Delsarte–Yudin bounds for 61 particles on the sphere S² with the Hertzian repulsion max(0, 1 − r/0.8)^(5/2)

N = 61 classical particles lie on the unit sphere in ℝ³, and r is the chord between two. The energy E sums max(0, 1 − r/0.8)^(5/2) over all 1830 pairs, and E₀ is its minimum. Particles may coincide.

Bounds are rounded outwards (lower ones down, upper ones up). Gaps and the slack on the trial come from the printed bounds, and shares of the slack are rounded so that they add up.

Write max(0, 1 − r/0.8)^(5/2) as f(t), with t = x·y = 1 − r²/2. The zonal polynomials of S² are P₁ = t, P₂ = (3t² − 1)/2, P₃ = (5t³ − 3t)/2, P₄ = (35t⁴ − 30t² + 3)/8, P₅ = (63t⁵ − 70t³ + 15t)/8, … By the addition theorem, each structure factor S_k = 1 + (2/61) Σ_pairs P_k(t) is a sum of squares. For h = Σ c_k P_k,
E = 1860.5 c₀ − 30.5 h(1) + Σ_pairs (f − h) + 30.5 Σ_(k≥1) c_k S_k,
so E₀ ≥ 1860.5 c₀ − 30.5 h(1) if h ≤ f and c₁, c₂, … ≥ 0. Numerically f = 0.0203 + 0.0577 P₁ + 0.0860 P₂ + 0.102 P₃ + 0.105 P₄ + 0.0963 P₅ + 0.0811 P₆ + 0.0633 P₇ + 0.0470 P₈ + … No coefficient with 1 ≤ k ≤ 20 is below −10⁻⁵.

Linear programs find h, and interval arithmetic proves h ≤ f. The dual optimum (uncertified) gives a particle w partners at each contact point t, and its first negative S_k shows the least degree worth trying next. Up to degree 4 nothing beats h = 0 noticeably.
degree | t (w) with w ≥ 0.01 | f(t) | lower bound | next S_k ≤ −0.002 (k ≤ 30) | seconds
5 | −0.779 (16.6), −0.02 (26.6), 0.741 (16.8) | 0, 0, 0.003 | 1.6 | S₆ = −17 | 0.1
7 | −0.864 (10.4), −0.356 (19.4), 0.309 (19.5), 0.823 (10.8) | 0, 0, 0, 0.033 | 10.84 | S₈ = −14 | 0.1
9 | −0.909 (7), −0.553 (14.1), −0.031 (16.8), 0.493 (14.3), 0.861 (7.7) | 0, 0, 0, 0, 0.068 | 16.04 | S₁₀ = −11 | 0.05
12 | −0.95 (3.9), …, 0.038 (13.4), 0.453 (11.4), 0.748 (6.2), 0.901 (4) | 0, …, 0, 0, 0.004, 0.131 | 16.989 | S₁₄ = −9.6 | 0.06
30 | −0.981 (1.9), …, 0.566 (2.8), 0.74 (4.8), 0.811 (1), 0.901 (4) | 0, …, 0, 0.003, 0.026, 0.131 | 17.084 | – | 0.1

The best of 300 descents has, numerically, the point group C3v and 13 kinds of site, with t from −1 to 0.916. Its S_k start 9.9×10⁻⁵, 5.6×10⁻⁵, 2.2×10⁻⁵, 1.2×10⁻⁵, 1.6×10⁻⁵, 0.00086, 0.0018, 0.00091. Its verified energy gives 17.084 ≤ E₀ ≤ 17.262. Relative to the upper bound, the gap is 91% at degree 5, 37% at 7, 7.1% at 9, 1.6% at 12 and 1.0% at 30.

A short certificate is exactly
h = 0.01648 + 0.0482 P₁ + 0.0709 P₂ + 0.0825 P₃ + 0.0807 P₄ + 0.07 P₅ + 0.0525 P₆ + 0.0349 P₇ + 0.0183 P₈ + 0.0076 P₉,
with h ≤ f proved on 36 subintervals. It has h(1) = 0.48208 against f(1) = 1, so E₀ ≥ 15.95. Its slack on the trial is 1.31. From unrounded values, the S_k supply 0.4% of that. The table shares out the rest, assigning the trial's pairs to the nearest local minimum of f − h.
t | P₁, P₂, P₃, P₄, P₅, P₆, P₇, P₈, P₉ | f | h | pairs | share of slack
−0.91 | −0.91, 0.742, −0.519, 0.27, −0.027, −0.18, 0.327, −0.401, 0.398 | 0 | −0.00002 | 279 | 19.2%
−0.551 | −0.551, −0.045, 0.408, −0.36, 0.031, 0.269, −0.302, 0.076, 0.189 | 0 | −0.00005 | 450 | 15.6%
−0.031 | −0.031, −0.499, 0.046, 0.371, −0.058, −0.306, 0.067, 0.264, −0.075 | 0 | −0.00008 | 390 | 7.5%
0.493 | 0.493, −0.135, −0.44, −0.278, 0.105, 0.327, 0.209, −0.093, −0.272 | 0 | −0.00004 | 462 | 34.1%
0.862 | 0.862, 0.615, 0.308, 0.004, −0.24, −0.383, −0.407, −0.323, −0.164 | 0.06906 | 0.06905 | 249 | 23.2%

The same h gives E₀ ≥ 0.00824N² − 0.24104N for every N.
N | lower | upper
59 | 14.46 | 15.63
60 | 15.20 | 16.43
61 | 15.95 | 17.262
62 | 16.73 | 18.11
63 | 17.51 | 18.97